Bounds on the magnetization of the two-orbital Kanamori model on the zigzag ladder at n = 11/4

Spin-½ electrons move on an infinite one-dimensional lattice. Each site i also has a second orbital, labelled i′. The bonds are of two types:
  α (first neighbours): j–(j+1), with t = 1, t′ = 1
  β (second neighbours): j–(j+2), with t = −0.5, t′ = −0.5
Each site has four bonds.

  H = Σ_bonds [−t T_ij − t′ T_i′j′] + Σ_sites [U d_i + U₂ d_i′ + ε′ n_i′ + U′ n_i n_i′ − J_H(2 S_i·S_i′ + (1/2) n_i n_i′ − P_ii′)],

with T_ij = Σ_σ (c†_iσ c_jσ + h.c.), n_i = n_i↑ + n_i↓, d_i = n_i↑ n_i↓, S_i the spin at i and P_ij = c†_i↑ c†_i↓ c_j↓ c_j↑ + h.c. Here U = 4, U₂ = 4, ε′ = 1, U′ = 2 and J_H = 1. There are n = 11/4 electrons per site. Let m be twice the total Sᶻ per site, and e(m) the lowest energy per site at that m. How large can m be in a ground state, with and without a field term −b m?

Bounds are rounded outwards (lower ones down, upper ones up), and the lines' intercepts down. Percentages come from the printed numbers, and the percentage of saturation is rounded up.

Lower bounds come from Anderson's argument. In a symmetry-averaged state equivalent terms have equal means, so one cell of H − μ Σ (n_i + n_i′) − 2bSᶻ has the same mean as any cluster operator h with the same total coefficient for each type of term. That mean is at least the lowest level of h over all particle numbers, or the sum of these if several clusters share h. The coefficients are optimized on the sites 0 1 (I) and 0 2 (II), and then on 0 1 2, there with T_ij and S_i·S_j allowed on further pairs, in 0.8 s a point. Upper bounds are from matrix-product states of bond dimension up to 56. The gap between the two is given relative to the energy 1.523 that the lowest trial state gains over uncorrelated sites, filled at random so as to minimize just the on-site terms. These have energy 6.500.

At m = 1/4, with sites numbered from 1 as listed, the coefficients on two sites, at μ = 8.41 and b = 0, round to
  h on I = −T_12 − T_1′2′ + 0.6(P_11′ + P_22′)/2 − 1.33(S_1·S_1′ + S_2·S_2′)/2 + 1.64(d_1 + d_2)/2 + 2.66(d_1′ + d_2′)/2 + (n_1 n_1′ + n_2 n_2′)/2 − 4.94(n_1′ + n_2′)/2 − 4.56(n_1 + n_2)/2.
  h on II = 0.5 T_12 + 0.5 T_1′2′ + 0.4(P_11′ + P_22′)/2 − 0.67(S_1·S_1′ + S_2·S_2′)/2 + 2.36(d_1 + d_2)/2 + 1.34(d_1′ + d_2′)/2 + 0.5(n_1 n_1′ + n_2 n_2′)/2 − 2.47(n_1′ + n_2′)/2 − 3.85(n_1 + n_2)/2.
With 0, 1, 2, … electrons the lowest levels are about 0.00, −3.47, −6.59, −9.20, −11.64, −11.939, −11.940, −11.56, −10.70 on I; 0.00, −2.43, −4.43, −5.92, −7.15, −7.554, −7.550, −7.38, −6.94 on II. The proved minima give e ≥ −11.9401 − 7.5536 + 8.41 × 2.75 ≥ 3.633. A separate certificate, not shown, has less rounded coefficients, and its own minima over all particle numbers give 3.635.

At m = 1, the coefficients on two sites, at μ = 6.45 and b = 1.97, round to
  h on I = −T_12 − T_1′2′ + 0.6(P_11′ + P_22′)/2 − 1.33(S_1·S_1′ + S_2·S_2′)/2 + 1.9(d_1 + d_2)/2 + 2.66(d_1′ + d_2′)/2 + (n_1 n_1′ + n_2 n_2′)/2 − 3.63(n_1′ + n_2′)/2 − 3.4(n_1 + n_2)/2 − 2.61(Sᶻ_1 + Sᶻ_2)/2 − 2.63(Sᶻ_1′ + Sᶻ_2′)/2.
  h on II = 0.5 T_12 + 0.5 T_1′2′ + 0.4(P_11′ + P_22′)/2 − 0.67(S_1·S_1′ + S_2·S_2′)/2 + 2.1(d_1 + d_2)/2 + 1.34(d_1′ + d_2′)/2 + 0.5(n_1 n_1′ + n_2 n_2′)/2 − 1.82(n_1′ + n_2′)/2 − 3.05(n_1 + n_2)/2 − 1.33(Sᶻ_1 + Sᶻ_2)/2 − 1.31(Sᶻ_1′ + Sᶻ_2′)/2.
The levels are about 0.00, −3.47, −6.67, −7.99, −9.12, −9.414, −9.415, −7.67, −5.50 on I; 0.00, −2.36, −4.02, −5.29, −5.86, −6.166, −6.165, −5.39, −4.30 on II. The proved minima give e ≥ −9.4151 − 6.1663 + 6.45 × 2.75 + 1.97 ≥ 4.126. A separate certificate with less rounded coefficients gives 4.127.

The table's other lower bounds, including all those on 3 sites, come from separate certificates that are not shown. Unless stated otherwise, what follows uses the better lower bound in each row. Full polarization is m = 5/4. Each certificate holds at every m, as a line of slope b below e(m).
m | lower bound, 2 sites | lower bound, 3 sites | upper bound | gap | the better bound's line
0 | 3.635 | 3.932 | 4.977 | 69% | 3.932
1/4 | 3.635 | 4.149 | 5.031 | 58% | 3.822 + 1.307m
1/2 | 3.635 | 4.476 | 5.170 | 46% | 3.822 + 1.307m
3/4 | 3.635 | 4.803 | 5.385 | 38% | 3.822 + 1.307m
1 | 4.127 | 5.130 | 5.560 | 28% | 3.823 + 1.307m
5/4 | 4.619 | 5.510 | 5.812 | 20% | –
At full polarization any large enough b will do, so no line is listed.

Without a field, no line may lie above a trial energy at the ground state's m. Here the state with m = 0 reaches 4.977, so m ≤ (4.977 − 3.823)/1.307 ≤ 0.89. That is 72% of saturation at most. By convexity and spin reversal e(0) is the minimum, so full polarization costs at least 5.510 − 4.977 = 0.533 and at most 5.812 − 3.932 = 1.88 per site. To beat the state with m = 1/4, saturation needs b ≥ (5.510 − 5.031) ≥ 0.479.

In a field, m minimizes e − bm. A line a + sm and a trial value Φ of e − bm then require a + (s − b)m ≤ Φ.
  At b = 0.3 the state with m = 1/4 reaches 4.956, so m ≤ (4.956 − 3.823)/(1.307 − 0.3) ≤ 1.13.
  At b = 0.5, 0.8 or 1 the table's lines give no useful limit on m.

Convexity also brackets the field that holds a given m between chords (lower limits under 0.01 are left out):
  m = 1/4: b ≤ (5.812 − 4.149) ≤ 1.67
  m = 1/2: b ≤ (5.812 − 4.476)/0.75 ≤ 1.79
  m = 3/4: b ≤ (5.812 − 4.803)/0.5 ≤ 2.02
  m = 1: b ≥ (5.130 − 4.977) ≥ 0.15 and b ≤ (5.812 − 5.130)/0.25 ≤ 2.73